Ground-state conditions on ⟨X⟩ for the transverse-field Ising ferromagnet on the square-hexagon-dodecagon lattice, J = (−1, −1, −1), h = 3.5

Spins 1/2 with Pauli matrices X, Y, Z sit on the infinite square-hexagon-dodecagon lattice (4.6.12). Its 2D cell has twelve sites (A1 to A12), and A10(−1,1) is A10 shifted by (−1,1) cells. Each cell's 18 bonds form three symmetry classes:
class 1, J₁ = −1: A1–A4, A2–A3, A5–A6, A7–A9, A8–A11, A10–A12 (making dimers)
class 2, J₂ = −1: A1–A2, A3–A4, A5–A11, A6–A8, A7–A10, A9–A12 (making dimers)
class 3, J₃ = −1: A1–A5, A2–A10(−1,1), A3–A8(0,1), A4–A9, A6–A7, A11–A12(−1,0) (making dimers)
H = Σ J ZᵢZⱼ − h Σ Xᵢ counts each bond once, with h = 3.5. Bound x, the mean of ⟨X⟩ over the sites, from both sides, for every periodic state that has the least energy per site, e.

Bounds and ranges are rounded outwards (lower ends down, upper ends up). Widths and percentages come from the printed numbers.

Let z₁, z₂, z₃ be the means of ⟨ZZ⟩ over each class and x that of ⟨X⟩ over the sites. Then e = −0.5 z₁ − 0.5 z₂ − 0.5 z₃ − 3.5 x. A ground state is stationary, ⟨[H, O]⟩ = 0 for any local O. It is also stable, ⟨P†[H, P]⟩ ≥ 0, as no local operator P can lower its energy (Bratteli–Kishimoto–Robinson). Both conditions are linear in the state, so they survive averaging over symmetries.

Call A1 site 0 and its neighbours A4, A2, A5 sites 1 to 3. Then
  [H, Z₀]/2i = 3.5 Y₀
  [H, Y₀]/2i = −3.5 Z₀ + X₀Z₁ + X₀Z₂ + X₀Z₃
For P = aZ₀ + ibY₀, stability reads a²(3.5 x) + 2ab(3.5) + b²(3.5 x + z₁ + z₂ + z₃) ≥ 0 for all real a and b. So x > 0 and, since |⟨ZZ⟩| ≤ 1, the determinant gives 3.5 x² + 3x ≥ 3.5. That alone proves x ≥ 0.659.
Stationarity of Y₀Z₁, with equivalent strings merged, is
  x + 3.5 ⟨Y₀Y₁⟩ − 3.5 z₁ + ⟨X₀Z₁Z₂⟩ + ⟨X₀Z₁Z₃⟩ = 0.

Any state bounds e from above. These repeat a unit along the given cell vectors, perhaps with commuting or disjoint gates on top, so that interval arithmetic can evaluate them on the infinite lattice.
optimized unit | repeated by | e ≤
twelve unentangled spins | (1,0) (0,1) | −3.5 + 10⁻⁶
twelve spins with 18 commuting gates exp(−iθSᶻSᶻ), one a bond, in local axes | (1,0) (0,1) | −3.6035
one 12-site cluster | (1,0) (0,1) | −3.5922
one 12-site cluster joined by two 4-site gates | (1,0) (0,1) | −3.6097

The matrix ⟨P†Q⟩ over any list of operators is positive semidefinite in every state. A ground state averaged over symmetries keeps its energy, so entries can be equated under translations and 12 point operations, and many vanish or coincide by spin symmetries and time reversal. Optimizing over the remaining entries, or moments, is a semidefinite program, whose dual certificate is verified in interval arithmetic. The list is centred on A1, with 1 included, and reach is the sum of an operator's sites' distances from the centre, in bonds. This positivity uses X, Y, Z to reach 3 (48); H's own bond strings to reach 3 (9); other Pauli strings on bonds to reach 3 (72); products of spins two steps apart to reach 2 (72). Stability uses X, Y, Z to reach 2 (27); bond strings to reach 1 (27). The equations come from those short products O of two listed operators whose commutator needs no new moment. Each row minimizes and maximizes x, and also e where no trial energy is assumed.
row | constraints | moments | equations | x | width, of the possible 2 | e | seconds for x
1 | positivity, and e at most the unentangled state's | 1444 | 0 | 0.847 to 1.000 | 7.7% | ≥ −3.6113 | 3
2 | positivity, and e at most the best trial state's | 1444 | 0 | 0.956 to 0.974 | 0.90% | ≥ −3.6113 | 4
3 | positivity and stationarity, with no trial state | 1444 | 103 | −0.967 to 0.967 | 97% | −3.6113 to 3.6113 | 3
4 | row 3, and stability for P on one site | 1444 | 103 | 0.909 to 0.967 | 2.9% | −3.6112 to −3.5055 | 4
5 | row 3, and stability for sums of one-site operators | 1444 | 103 | 0.960 to 0.967 | 0.35% | −3.6112 to −3.6003 | 5
6 | row 5, with bond strings in those sums | 1444 | 103 | 0.965 to 0.967 | 0.10% | −3.6112 to −3.6105 | 5
7 | row 6 without stationarity | 1444 | 0 | 0.964 to 0.967 | 0.15% | −3.6113 to −3.6105 | 5
8 | row 6, and e at most the best trial state's | 1444 | 103 | 0.965 to 0.967 | 0.10% | ≥ −3.6112 | 6
9 | row 8 with longer lists | 3596 | 395 | 0.965 to 0.967 | 0.10% | ≥ −3.6110 | 71

A row inherits any bound of a row whose constraints it includes, where that is tighter than its own solve gave. Row 9 takes X, Y, Z to reach 4 (75); H's own bond strings to reach 5 (18); three-spin products to reach 2 (81) for positivity and X, Y, Z to reach 4 (75) for stability. The trial energy alone (row 2) leaves a window of 0.018, stability and stationarity alone (row 6) leave 0.002, and together (row 8) they leave 0.002. With no wavefunction at all, the conditions prove e ≤ −3.6105, which beats every trial state here.

The rows' certificates aren't printed. Row 9 gives the best lower bound on e, and row 6 the best upper one. So −3.6110 ≤ e ≤ −3.6105. Quantum Monte Carlo on 768 sites at temperature 1/10 gives an uncertified −3.6121 ± 0.0008, which is 0.0011 below the lower bound, but within twice its error of it.
The result is 0.965 ≤ x ≤ 0.967, from row 6. The unentangled state has 1.000, which is ruled out, and the best trial state has 0.967. Row 8 also bounds other symmetry-averaged means:
mean | proved range
z₁ | 0.154 to 0.158
z₂ | 0.154 to 0.158
z₃ | 0.147 to 0.151
ZZ on A1–A3 (2 steps apart) | 0.063 to 0.069
ZZ on A1–A6 (2 steps apart) | 0.034 to 0.041
ZZ on A1–A7 (3 steps apart) | 0.012 to 0.024

At other fields, row 6 needs no trial state to give:
h | x | e | width of e's range, relative to its lower end
0.5 | 0.167 to 0.553 | −1.5419 to −0.8477 | 45%
1.5 | 0.535 to 0.820 | −1.8964 to −1.7408 | 8.2%
2.5 | 0.907 to 0.931 | −2.6649 to −2.6574 | 0.28%
4.5 | 0.980 to 0.981 | −4.5852 to −4.5849 | 0.0065%
5.5 | 0.987 to 0.988 | −5.5692 to −5.5690 | 0.0036%
7.5 | 0.993 to 0.994 | −7.5504 to −7.5503 | 0.0013%